Anticommuting sets for the XY model in a field on an open chain of four sites

Each site has a spin ½ with Pauli matrices X, Y, Z, and a string is a product of these. Enclose the lowest eigenvalue E₀ of
  (a) H = 3X₁X₂ + X₂X₃ + 3X₃X₄ + 3Y₁Y₂ − 3Y₂Y₃ + 3Y₃Y₄ − X₁ − 2X₂ − 2X₃ − X₄
  (b) H = −3X₁X₂ − 3X₂X₃ − 3X₃X₄ − Y₁Y₂ − Y₂Y₃ − Y₃Y₄ − 2Z₁ − 2Z₂ − 2Z₃ − 2Z₄

Bounds are rounded outwards (lower ones down, upper ones up). Percentages come from the rounded numbers as printed.

(a) Giving each term its own lowest eigenvalue, E₀ ≥ −22. These terms anticommute:
  X₁X₂ with Y₂Y₃
  X₂X₃ with Y₁Y₂, Y₃Y₄
  X₃X₄ with Y₂Y₃
  Y₁Y₂ with X₁, X₂
  Y₂Y₃ with X₂, X₃
  Y₃Y₄ with X₃, X₄
A sum Σ aP of mutually anticommuting strings squares to Σ a², so it is at least −√(Σ a²). Splitting the terms into such groups,
  −2X₂ + 3Y₁Y₂ ≥ −√(4 + 9) = −√13
  −2X₃ + 3Y₃Y₄ ≥ −√(4 + 9) = −√13
  −3Y₂Y₃ + 3X₃X₄ ≥ −√(9 + 9) = −3√2
  −X₁ + 3X₁X₂ + X₂X₃ − X₄ ≥ −6 (term by term)
and E₀ ≥ −6 − 3√2 − 2√13 ≥ −17.4538.

Putting a = ⟨P⟩ gives Σ⟨P⟩² ≤ 1 on any such set. These inequalities can be added with weights, even where the sets overlap. The weighted sets
  2 × {Y₁Y₂, X₁}
  4 × {Y₁Y₂, X₂}
  1 × {X₂X₃, Y₁Y₂}
  5 × {X₁X₂, Y₂Y₃}
  5 × {X₃X₄, Y₂Y₃}
  1 × {X₂X₃, Y₃Y₄}
  4 × {Y₃Y₄, X₃}
  2 × {Y₃Y₄, X₄}
add up to 5⟨X₁X₂⟩² + 2⟨X₂X₃⟩² + 5⟨X₃X₄⟩² + 7⟨Y₁Y₂⟩² + 10⟨Y₂Y₃⟩² + 7⟨Y₃Y₄⟩² + 2⟨X₁⟩² + 4⟨X₂⟩² + 4⟨X₃⟩² + 2⟨X₄⟩² ≤ 24. By Cauchy–Schwarz, with each squared coupling divided by its coefficient in that sum,
  ⟨H⟩² ≤ 24·(9/5 + 1/2 + 9/5 + 9/7 + 9/10 + 9/7 + 1/2 + 4/4 + 4/4 + 1/2) = 1776/7,
so E₀ ≥ −15.9285.

For an upper bound, start from the state with X₁X₂ = Y₁Y₂ = X₃X₄ = Y₃Y₄ = −1. With c = cos θ and s = sin θ, U = exp(iθG/2) has U†PU = cP + i·sPG if P anticommutes with G. Apply U in turn for
  G = X₁Z₂Y₃, c₁ = 15/17, s₁ = 8/17
  G = Y₁Z₂, c₂ = 24/25, s₂ = −7/25
Only products of the fixed strings have nonzero means in the starting state, so ⟨X₁X₂⟩ = ⟨X₃X₄⟩ = −c₁ = −15/17, ⟨X₂X₃⟩ = ⟨X₃⟩ = ⟨X₄⟩ = 0, ⟨Y₁Y₂⟩ = −c₂ = −24/25, ⟨Y₂Y₃⟩ = s₁c₂ = 192/425, ⟨Y₃Y₄⟩ = −1, ⟨X₁⟩ = c₁s₂ = −21/85, ⟨X₂⟩ = −s₂ = 7/25. This gives ⟨H⟩ = 3·(−15/17) + 3·(−15/17) + 3·(−24/25) − 3·(192/425) + 3·(−1) + 21/85 − 2·(7/25) = −5458/425 ≤ −12.8423.

Hence −15.9285 ≤ E₀ ≤ −12.8423, a gap of 24% of the trial energy's depth below the spectrum's mean (at 0). Numerically (uncertified) E₀ ≈ −13.0033, so the lower bound has 95% of the slack. In the numerical ground state the sets have Σ⟨P⟩² ≈ 0.97, 0.98, 0.95, 0.99, 0.99, 0.95, 0.98, 0.97. Equality in the bound would need, among other things, ⟨X₂⟩ ≈ 0.75, ⟨X₃⟩ ≈ 0.75 and ⟨X₁⟩ ≈ 0.75, where that state has 0.20, 0.20 and −0.18.

(b) Term by term, E₀ ≥ −20. These terms anticommute:
  X₁X₂ with Y₂Y₃, Z₁, Z₂
  X₂X₃ with Y₁Y₂, Y₃Y₄, Z₂, Z₃
  X₃X₄ with Y₂Y₃, Z₃, Z₄
  Y₁Y₂ with Z₁, Z₂
  Y₂Y₃ with Z₂, Z₃
  Y₃Y₄ with Z₃, Z₄
Grouping the terms,
  −2Z₁ − 3X₁X₂ ≥ −√(4 + 9) = −√13
  −2Z₂ − Y₁Y₂ − 3X₂X₃ ≥ −√(4 + 1 + 9) = −√14
  −2Z₃ − Y₂Y₃ − 3X₃X₄ ≥ −√(4 + 1 + 9) = −√14
  −2Z₄ − Y₃Y₄ ≥ −√(4 + 1) = −√5
and E₀ ≥ −√5 − √13 − 2√14 ≥ −13.3250.

The weighted sets
  4 × {X₁X₂, Z₁}
  3 × {X₂X₃, Y₁Y₂, Z₂}
  2 × {X₁X₂, Y₂Y₃, Z₂}
  2 × {X₃X₄, Y₂Y₃, Z₃}
  4 × {X₃X₄, Z₄}
  3 × {X₂X₃, Y₃Y₄, Z₃}
add up to 6⟨X₁X₂⟩² + 6⟨X₂X₃⟩² + 6⟨X₃X₄⟩² + 3⟨Y₁Y₂⟩² + 4⟨Y₂Y₃⟩² + 3⟨Y₃Y₄⟩² + 4⟨Z₁⟩² + 5⟨Z₂⟩² + 5⟨Z₃⟩² + 4⟨Z₄⟩² ≤ 18. By Cauchy–Schwarz,
  ⟨H⟩² ≤ 18·(9/6 + 9/6 + 9/6 + 1/3 + 1/4 + 1/3 + 4/4 + 4/5 + 4/5 + 4/4) = 1623/10,
so E₀ ≥ −12.7398.

For an upper bound, take these blocks side by side (unnormalized, with Z = 1 on ↑):
  7|↑↑↑⟩ + 6|↑↑↓⟩ + 7|↑↓↑⟩ + 4|↑↓↓⟩ + 5|↓↑↑⟩ + 3|↓↑↓⟩ + 3|↓↓↑⟩ + 2|↓↓↓⟩ on sites 1, 2 and 3, with ⟨Z₁⟩ = 103/197, ⟨Z₂⟩ = 41/197, ⟨X₃⟩ = 182/197, ⟨Y₃⟩ = 0, ⟨Z₃⟩ = 67/197, ⟨X₁X₂⟩ = 160/197, ⟨Y₁Y₂⟩ = 28/197, ⟨X₂X₃⟩ = 178/197, ⟨Y₂Y₃⟩ = 26/197
  2|↑⟩ + |↓⟩ on site 4, with ⟨X₄⟩ = 4/5, ⟨Y₄⟩ = 0, ⟨Z₄⟩ = 3/5
A term's mean is the product of its parts' means in the blocks. This gives ⟨H⟩ = −3·(160/197) − 3·(178/197) − 3·(182/197)·(4/5) − 28/197 − 26/197 − 2·(103/197) − 2·(41/197) − 2·(67/197) − 2·(3/5) ≤ −10.9807.

Hence −12.7398 ≤ E₀ ≤ −10.9807, a gap of 16% of the trial energy's depth below the spectrum's mean (at 0). Numerically E₀ ≈ −11.2944, so the lower bound has 82% of the slack. In the ground state the sets have Σ⟨P⟩² ≈ 0.90, 0.90, 0.78, 0.78, 0.90, 0.90. Equality in the bound would need, among other things, ⟨Z₂⟩ ≈ 0.57, ⟨Z₃⟩ ≈ 0.57 and ⟨Y₁Y₂⟩ ≈ 0.47, where that state has 0.25, 0.25 and 0.20.